Chiral 3-state clock chain, with J₁, J₂, J₃ and D₁

An infinite chain has angles φ that are multiples of 120°. The energy is the sum over i of w = J₁·2cos(φᵢ − φᵢ₋₁) + J₂·2cos(φᵢ − φᵢ₋₂) + J₃·2cos(φᵢ − φᵢ₋₃) + D₁·2cos(φᵢ − φᵢ₋₁ − 120°). Bound the least energy per site, E₀, over all sequences, for (J₁, J₂, J₃, D₁) = (4, 1, 2, 1), (1, −1, 2, 6) and (3, 1, 2, 1).

Only the turns φᵢ − φᵢ₋₁ matter. Write each as a digit, in units of 120°. A sequence is a walk v → v′ on 9 states, the last two symbols, and w(x) is the cost of appending x. For any function u, u(v′) − u(v) telescopes, so E₀ ≥ min [w + u(v′) − u(v)] over all steps. Any cycle's mean cost is an upper bound, and the best u reaches the minimum mean cycle.

For (4, 1, 2, 1), no step is cheaper than appending 2 to 00, so E₀ ≥ −4 − 1 − 2 − 1 = −8. Let fₖ(v) = min [w + fₖ₋₁(v′)], with f₀ = 0, be the least cost of k steps from v.

v | w(0) | w(1) | w(2) | f₁ | f₂ | f₃ | f₄
00 | 13 | −5 | −8 | −8 | −16 | −18 | −23
01 | 4 | −5 | 1 | −5 | −10 | −18 | −20
02 | 4 | 4 | −8 | −8 | −10 | −15 | −23
10 | 7 | −5 | −2 | −5 | −10 | −15 | −23
11 | 4 | 1 | −5 | −5 | −13 | −15 | −20
12 | 10 | −2 | −8 | −8 | −10 | −15 | −23
20 | 7 | 1 | −8 | −8 | −16 | −18 | −23
21 | 10 | −5 | −5 | −5 | −13 | −18 | −20
22 | 4 | −2 | −2 | −2 | −7 | −15 | −20

Cutting the walk into free pieces of k steps gives E₀ ≥ min fₖ/k = −8, −8, −6, −23/4. Karp's algorithm finds the cycle (122), which gives E₀ ≤ −5, leaving gaps of 17%, 17%, 5.6%, 4.2%. Gaps are relative to the full range of the energy per site, from the minimum to the maximum mean cycle, 18. Take u = min [fₖ + 5k] over k = 0 to 4. Then no excess Δ = w + u(v′) − u(v) + 5 is negative:

v | u | Δ(0) | Δ(1) | Δ(2)
00 | −6 | 18 | 3 | 0
01 | −3 | 9 | 0 | 6
02 | −3 | 6 | 9 | 0
10 | −3 | 9 | 0 | 3
11 | −3 | 9 | 6 | 0
12 | −3 | 12 | 3 | 0
20 | −6 | 12 | 9 | 0
21 | −3 | 15 | 0 | 0
22 | 0 | 3 | 0 | 3

Δ vanishes along 22 → 21 → 12 → 22, which repeats (122), so E₀ = J₂ − J₁ − J₃ = −5. Other cycles, such as (1122), have no excess either. In all, 5 steps on 4 states lie on such cycles. The largest eigenvalue of their adjacency matrix is the root 1.2207 of x⁴ − x − 1, whose logarithm, 0.199, is the residual entropy per site. Now vary D₁ alone. As E₀ is concave, certificates at the crossings and limits (not shown) prove the whole table.

a ground state | E₀ | range
(1) | 2D₁ − 1 | D₁ ≤ −4
(112) | D₁ − 5 | −4 ≤ D₁ ≤ −1
(1122) | (D₁ − 11)/2 | −1 ≤ D₁ ≤ 1
(122) | −5 | 1 ≤ D₁ ≤ 2
(022) | −3 − D₁ | D₁ ≥ 2

For (1, −1, 2, 6), no step is cheaper than appending 2 to 11, so E₀ ≥ −1 − 2 − 2 − 6 = −11.

v | w(0) | w(1) | w(2) | f₁ | f₂ | f₃ | f₄
00 | −2 | 10 | −8 | −8 | −16 | −21 | −29
01 | −5 | 10 | −5 | −5 | −13 | −21 | −29
02 | −5 | 13 | −8 | −8 | −13 | −21 | −29
10 | −8 | 10 | −2 | −8 | −16 | −24 | −29
11 | −5 | 16 | −11 | −11 | −19 | −24 | −32
12 | 1 | 7 | −8 | −8 | −13 | −21 | −29
20 | −8 | 16 | −8 | −8 | −16 | −24 | −29
21 | 1 | 10 | −11 | −11 | −19 | −24 | −32
22 | −5 | 7 | −2 | −5 | −13 | −21 | −29

So E₀ ≥ min fₖ/k = −11, −19/2, −8, −8. Karp's algorithm finds the cycle (0022), which gives E₀ ≤ −29/4, leaving gaps of 16%, 9.7%, 3.2%, 3.2%. Gaps are relative to the full range, 93/4. Take u = min [fₖ + (29/4)k] over k = 0 to 4. Then no excess Δ = w + u(v′) − u(v) + 29/4 is negative:

v | u | Δ(0) | Δ(1) | Δ(2)
00 | −3/2 | 21/4 | 75/4 | 0
01 | 0 | 0 | 51/4 | 3/2
02 | −3/4 | 3/4 | 33/2 | 0
10 | −9/4 | 0 | 39/2 | 27/4
11 | −9/2 | 9/2 | 93/4 | 0
12 | −3/4 | 27/4 | 21/2 | 0
20 | −9/4 | 0 | 51/2 | 3/4
21 | −9/2 | 21/2 | 69/4 | 0
22 | 0 | 0 | 39/4 | 21/4

Δ vanishes along 22 → 20 → 00 → 02 → 22, which repeats (0022), so E₀ = (2J₁ − J₂ − 4J₃ − 4D₁)/4 = −29/4. No other cycle ties. A cheapest fault, …(0022) 022 (0022)…, pays 3/4 on 20 → 02. Now vary D₁ alone.

a ground state | E₀ | range
(1) | 4 + 2D₁ | D₁ ≤ −8
(112) | D₁ − 4 | −8 ≤ D₁ ≤ −2
(12) | (D₁ − 10)/2 | −2 ≤ D₁ ≤ 2
(122) | −4 | 2 ≤ D₁ ≤ 11/4
(0022) | (−5 − 4D₁)/4 | D₁ ≥ 11/4

For (3, 1, 2, 1), no step is cheaper than appending 2 to 00, so E₀ ≥ −3 − 1 − 2 − 1 = −7.

v | w(0) | w(1) | w(2) | f₁ | f₂ | f₃ | f₄
00 | 11 | −4 | −7 | −7 | −14 | −15 | −19
01 | 2 | −4 | 2 | −4 | −8 | −15 | −16
02 | 2 | 5 | −7 | −7 | −8 | −12 | −19
10 | 5 | −4 | −1 | −4 | −8 | −12 | −19
11 | 2 | 2 | −4 | −4 | −11 | −12 | −16
12 | 8 | −1 | −7 | −7 | −8 | −12 | −19
20 | 5 | 2 | −7 | −7 | −14 | −15 | −19
21 | 8 | −4 | −4 | −4 | −11 | −15 | −16
22 | 2 | −1 | −1 | −1 | −5 | −12 | −16

So E₀ ≥ min fₖ/k = −7, −7, −5, −19/4. Karp's algorithm finds the cycle (022), which gives E₀ ≤ −4, leaving gaps of 20%, 20%, 6.7%, 5.0%. Gaps are relative to the full range, 15. Take u = min [fₖ + 4k] over k = 0 to 4. Then no excess Δ = w + u(v′) − u(v) + 4 is negative:

v | u | Δ(0) | Δ(1) | Δ(2)
00 | −6 | 15 | 3 | 0
01 | −3 | 6 | 0 | 6
02 | −3 | 3 | 9 | 0
10 | −3 | 6 | 0 | 3
11 | −3 | 6 | 6 | 0
12 | −3 | 9 | 3 | 0
20 | −6 | 9 | 9 | 0
21 | −3 | 12 | 0 | 0
22 | 0 | 0 | 0 | 3

Δ vanishes along 22 → 20 → 02 → 22, which repeats (022), so E₀ = −J₂ − J₃ − D₁ = −4. Other cycles, such as (122) and (1122), have no excess either. In all, 8 steps on 6 states lie on such cycles. The largest eigenvalue of their adjacency matrix is the root 1.3953 of x⁴ − 2x − 1, whose logarithm, 0.333, is the residual entropy per site. Now vary D₁ alone.

a ground state | E₀ | range
(1) | 2D₁ | D₁ ≤ −4
(112) | D₁ − 4 | −4 ≤ D₁ ≤ −1
(1122) | (D₁ − 9)/2 | −1 ≤ D₁ ≤ 1
(022) | −3 − D₁ | D₁ ≥ 1